Six particles with springs and a Gaussian core in one dimension: the lowest level of each permutation symmetry

Six particles of equal mass move in the one-dimensional continuum at zero total momentum, with H = Σpᵢ²/2m + Σv(rᵢⱼ) over 15 pairs and v(r) = r² + 2 exp(−(r/0.5)²). Units are ħ = m = 1. Functions of their positions are sorted by Young diagrams, from the symmetric [6] to the antisymmetric [1,1,1,1,1,1]. Bound the bottom E of the spectrum for each diagram. Which orderings follow?

Bounds and ranges are rounded outwards (lower ends down, upper ends up). Gaps come from the printed numbers.

Pairs. At zero total momentum H is the sum over pairs of ap² + v with a = 2/6 (Hall–Post), so an even pair is above that operator's lowest even level, and an odd pair above its lowest odd one. These are at least 1.491 and 2.016. On average, even pairs outnumber odd ones by the diagram's content, Σ(column − row).
Stars. H is also half the sum, over each choice of a central particle, of the others moving independently around it in ap² + v with a = 1/5 (Lévy-Leblond). They must fill its levels as if each column of the diagram were one kind of fermion. Let Fₙ be the sum of the lowest n, and F′ₙ the same for particles that must vanish at the centre, which see each odd level twice. A column of length n then contributes [(6 − n)Fₙ + nF′ₙ₋₁]/2. The lowest states are at or above 1.396, 1.692, 2.753, 3.443, 4.348 and 5.183.
diagram | content | even, odd pairs | pairs: E ≥ | star sum | stars: E ≥
[6] | 15 | 15, 0 | 22.36 | 15 F₁ | 20.94
[5,1] | 9 | 12, 3 | 23.94 | 2 F₂ + F′₁ + 10 F₁ | 21.82
[4,2] | 5 | 10, 5 | 24.99 | 4 F₂ + 2 F′₁ + 5 F₁ | 22.71
[4,1,1] | 3 | 9, 6 | 25.51 | 1.5 F₃ + 1.5 F′₂ + 7.5 F₁ | 24.30
[3,3] | 3 | 9, 6 | 25.51 | 6 F₂ + 3 F′₁ | 23.60
[3,2,1] | 0 | 7.5, 7.5 | 26.30 | 1.5 F₃ + 1.5 F′₂ + 2 F₂ + F′₁ + 2.5 F₁ | 25.19
[3,1,1,1] | −3 | 6, 9 | 27.09 | F₄ + 2 F′₃ + 5 F₁ | 29.91
[2,2,2] | −3 | 6, 9 | 27.09 | 3 F₃ + 3 F′₂ | 27.67
[2,2,1,1] | −5 | 5, 10 | 27.61 | F₄ + 2 F′₃ + 2 F₂ + F′₁ | 30.80
[2,1,1,1,1] | −9 | 3, 12 | 28.66 | 0.5 F₅ + 2.5 F′₄ + 2.5 F₁ | 35.98
[1,1,1,1,1,1] | −15 | 0, 15 | 30.24 | 3 F′₅ | 46.35
Stars beat pairs for [3,1,1,1], [2,2,2], [2,2,1,1], [2,1,1,1,1] and [1,1,1,1,1,1].

Upper bounds come from one determinant for each column, a product that has exactly that symmetry because the columns fill nested sets of oscillator orbitals, the lowest being exp(−r²/2s). With Q quanta, their internal kinetic energy is (Q + 2.5)/2s, and their potential energy is a sum of Talmi integrals Iₖ, the means of v in the densities r²ᵏ exp(−r²/2s). As v is convex in r², any tangent α + λr² lies below it, and that solvable problem bounds E from the same side (envelope theory). The gap to the best lower bound is relative to the trial state's kinetic energy.
diagram | Q | ⟨V⟩ | s | E ≤ | envelope: E ≥ | gap
[6] | 0 | 15I₀ | 0.517 | 23.42 | 13.80 | 44%
[5,1] | 1 | 12I₀ + 3I₁ | 0.436 | 25.13 | 15.74 | 30%
[4,2] | 2 | (39/4)I₀ + (9/2)I₁ + (3/4)I₂ | 0.394 | 27.03 | 18.10 | 36%
[4,1,1] | 3 | (69/8)I₀ + (45/8)I₁ − (9/8)I₂ + (15/8)I₃ | 0.37 | 29.70 | 20.78 | 56%
[3,3] | 3 | (33/4)I₀ + (9/2)I₁ + (9/4)I₂ | 0.368 | 29.22 | 20.78 | 50%
[3,2,1] | 4 | (111/16)I₀ + (111/16)I₁ − (27/16)I₂ + (45/16)I₃ | 0.353 | 31.86 | 23.68 | 60%
[3,1,1,1] | 6 | (43/8)I₀ + (595/64)I₁ − (141/16)I₂ + (485/32)I₃ − (175/16)I₄ + (315/64)I₅ | 0.334 | 37.60 | 29.96 | 60%
[2,2,2] | 6 | (321/64)I₀ + (129/16)I₁ − (81/32)I₂ + (45/16)I₃ + (105/64)I₄ | 0.333 | 37.16 | 29.96 | 56%
[2,2,1,1] | 7 | (135/32)I₀ + (651/64)I₁ − 9I₂ + (465/32)I₃ − (315/32)I₄ + (315/64)I₅ | 0.327 | 40.11 | 33.24 | 47%
[2,1,1,1,1] | 10 | a sum up to I₇ | 0.315 | 49.20 | 43.39 | 29%
[1,1,1,1,1,1] | 15 | a sum up to I₉ | 0.305 | 64.74 | 60.63 | 14%

What follows. The bounds order 43 of the 55 pairs of diagrams, through chains of these steps: [6] is below [5,1] and [4,2]; [5,1] is below [4,1,1], [3,3] and [3,2,1]; [4,2], [4,1,1] and [3,3] are below [3,1,1,1], [2,2,2] and [2,2,1,1]; [3,2,1] is below [2,2,1,1]; [3,1,1,1], [2,2,2] and [2,2,1,1] are below [2,1,1,1,1]; [2,1,1,1,1] is below [1,1,1,1,1,1]. The step from [6] to [5,1] costs between 0.5 and 2.8.